Local energies for hard-core bosons on a tree of eight sites

The bonds ⟨ij⟩ are 1–2, 2–3, 3–4, 3–5, 4–6, 5–7, 5–8. N bosons, at most one to a site, have H = Σ [V nᵢnⱼ − t(bᵢ†bⱼ + bⱼ†bᵢ)]. Enclose the lowest eigenvalue E₀ for
  (a) N = 2; t = 3 on 3–5 and 1 elsewhere; V = 2 on 1–2, 3–5, 4–6 and −1 elsewhere
  (b) N = 2; t = 1; V = 3

Bounds are rounded outwards (lower ones down, upper ones up). Percentages come from the rounded numbers as printed.

(a) No off-diagonal element is positive, so by Perron–Frobenius some ground state is nonnegative and has every symmetry. Up to the site permutations (7 8) and (1 6)(2 4), the amplitudes (with their weights) are ψ₁ on 11000000 (2), ψ₂ on 10100000 (2), ψ₃ on 10010000 (2), ψ₄ on 10001000 (2), ψ₅ on 10000100 (1), ψ₆ on 10000010 (4), ψ₇ on 01100000 (2), ψ₈ on 01010000 (1), ψ₉ on 01001000 (2), ψ₁₀ on 01000010 (4), ψ₁₁ on 00101000 (1), ψ₁₂ on 00100010 (2), ψ₁₃ on 00001010 (2), ψ₁₄ on 00000011 (1). The weight w counts the configurations that share an amplitude. H is symmetric for the squared norm Σ wψ², and ⟨H⟩ = Σ wψ(Hψ)/Σ wψ². On the amplitudes, H acts as
  (Hψ)₁ = 2ψ₁ − ψ₂
  (Hψ)₂ = −ψ₁ − ψ₃ − 3ψ₄ − ψ₇
  (Hψ)₃ = −ψ₂ − ψ₅ − ψ₈
  (Hψ)₄ = −3ψ₂ − 2ψ₆ − ψ₉
  (Hψ)₅ = −2ψ₃
  (Hψ)₆ = −ψ₄ − ψ₁₀
  (Hψ)₇ = −ψ₂ − ψ₇ − ψ₈ − 3ψ₉
  (Hψ)₈ = −2ψ₃ − 2ψ₇
  (Hψ)₉ = −ψ₄ − 3ψ₇ − 2ψ₁₀ − ψ₁₁
  (Hψ)₁₀ = −ψ₆ − ψ₉ − ψ₁₂
  (Hψ)₁₁ = −2ψ₉ + 2ψ₁₁ − 2ψ₁₂
  (Hψ)₁₂ = −2ψ₁₀ − ψ₁₁ − 3ψ₁₃
  (Hψ)₁₃ = −3ψ₁₂ − ψ₁₃ − ψ₁₄
  (Hψ)₁₄ = −2ψ₁₃
The row sums are 1, −6, −3, −6, −2, −2, −6, −4, −7, −3, −2, −6, −5, −2, so E₀ ≥ −7 (Gershgorin).

For any positive ψ, the lowest level is a weighted average of the entry-by-entry ratios Hψ/ψ, as the overlap of ψ with that nonnegative ground state shows. So the least ratio is a lower bound (Barta), while ⟨H⟩ is an upper bound. ψ = (1, 5, 2, 5, 1, 2, 6, 3, 6, 3, 3, 4, 4, 2) gives Hψ = (−3, −24, −9, −25, −4, −8, −32, −16, −32, −12, −14, −21, −18, −8), with ratios of about −3, −4.8, −4.5, −5, −4, −4, −5.33, −5.33, −5.33, −4, −4.67, −5.25, −4.5, −4. The least gives E₀ ≥ −16/3 ≥ −5.3334, and ⟨H⟩ = (−6 − 240 − 36 − 250 − 4 − 64 − 384 − 48 − 384 − 144 − 42 − 168 − 144 − 16)/(2 + 50 + 8 + 50 + 1 + 16 + 72 + 9 + 72 + 36 + 9 + 32 + 32 + 4) = −1930/393 ≤ −4.9109.

ψ = (2, 13, 5, 13, 2, 4, 20, 10, 19, 7, 9, 10, 9, 4) gives Hψ = (−9, −66, −25, −66, −10, −20, −100, −50, −96, −33, −40, −50, −43, −18), with ratios of about −4.5, −5.08, −5, −5.08, −5, −5, −5, −5, −5.05, −4.71, −4.44, −5, −4.78, −4.5. The least gives E₀ ≥ −66/13 ≥ −5.0770, and ⟨H⟩ = (−36 − 1716 − 250 − 1716 − 20 − 320 − 4000 − 500 − 3648 − 924 − 360 − 1000 − 774 − 72)/(8 + 338 + 50 + 338 + 4 + 64 + 800 + 100 + 722 + 196 + 81 + 200 + 162 + 16) ≤ −4.9808.

Hence −5.0770 ≤ E₀ ≤ −4.9808, a gap of 2.4% of the trial energy's depth below the best unsymmetrized configuration (at −1). Numerically (uncertified) E₀ ≈ −4.9891, so the lower bound has 91% of the slack.

(b) Now
  (Hψ)₁ = 3ψ₁ − ψ₂
  (Hψ)₂ = −ψ₁ − ψ₃ − ψ₄ − ψ₇
  (Hψ)₃ = −ψ₂ − ψ₅ − ψ₈
  (Hψ)₄ = −ψ₂ − 2ψ₆ − ψ₉
  (Hψ)₅ = −2ψ₃
  (Hψ)₆ = −ψ₄ − ψ₁₀
  (Hψ)₇ = −ψ₂ + 3ψ₇ − ψ₈ − ψ₉
  (Hψ)₈ = −2ψ₃ − 2ψ₇
  (Hψ)₉ = −ψ₄ − ψ₇ − 2ψ₁₀ − ψ₁₁
  (Hψ)₁₀ = −ψ₆ − ψ₉ − ψ₁₂
  (Hψ)₁₁ = −2ψ₉ + 3ψ₁₁ − 2ψ₁₂
  (Hψ)₁₂ = −2ψ₁₀ − ψ₁₁ − ψ₁₃
  (Hψ)₁₃ = −ψ₁₂ + 3ψ₁₃ − ψ₁₄
  (Hψ)₁₄ = −2ψ₁₃
The row sums are 2, −4, −3, −4, −2, −2, 0, −4, −5, −3, −1, −4, 1, −2, so E₀ ≥ −5.

ψ = (1, 4, 3, 5, 2, 3, 3, 4, 6, 4, 4, 4, 1, 1) gives Hψ = (−1, −12, −10, −16, −6, −9, −5, −12, −20, −13, −8, −13, −2, −2), with ratios of about −1, −3, −3.33, −3.2, −3, −3, −1.67, −3, −3.33, −3.25, −2, −3.25, −2, −2. The least gives E₀ ≥ −10/3 ≥ −3.3334, and ⟨H⟩ = (−2 − 96 − 60 − 160 − 12 − 108 − 30 − 48 − 240 − 208 − 32 − 104 − 4 − 2)/(2 + 32 + 18 + 50 + 4 + 36 + 18 + 16 + 72 + 64 + 16 + 32 + 2 + 1) = −1106/363 ≤ −3.0468.

ψ = (2, 11, 9, 17, 6, 10, 7, 11, 20, 14, 11, 14, 3, 2) gives Hψ = (−5, −35, −28, −51, −18, −31, −21, −32, −63, −44, −35, −42, −7, −6), with ratios of about −2.5, −3.18, −3.11, −3, −3, −3.1, −3, −2.91, −3.15, −3.14, −3.18, −3, −2.33, −3. The least gives E₀ ≥ −35/11 ≥ −3.1819, and ⟨H⟩ = (−20 − 770 − 504 − 1734 − 108 − 1240 − 294 − 352 − 2520 − 2464 − 385 − 1176 − 42 − 12)/(8 + 242 + 162 + 578 + 36 + 400 + 98 + 121 + 800 + 784 + 121 + 392 + 18 + 4) ≤ −3.0874.

Hence −3.1819 ≤ E₀ ≤ −3.0874, a gap of 3.1% of the trial energy's depth below the best unsymmetrized configuration (at 0). Numerically E₀ ≈ −3.0899, so the lower bound has 97% of the slack.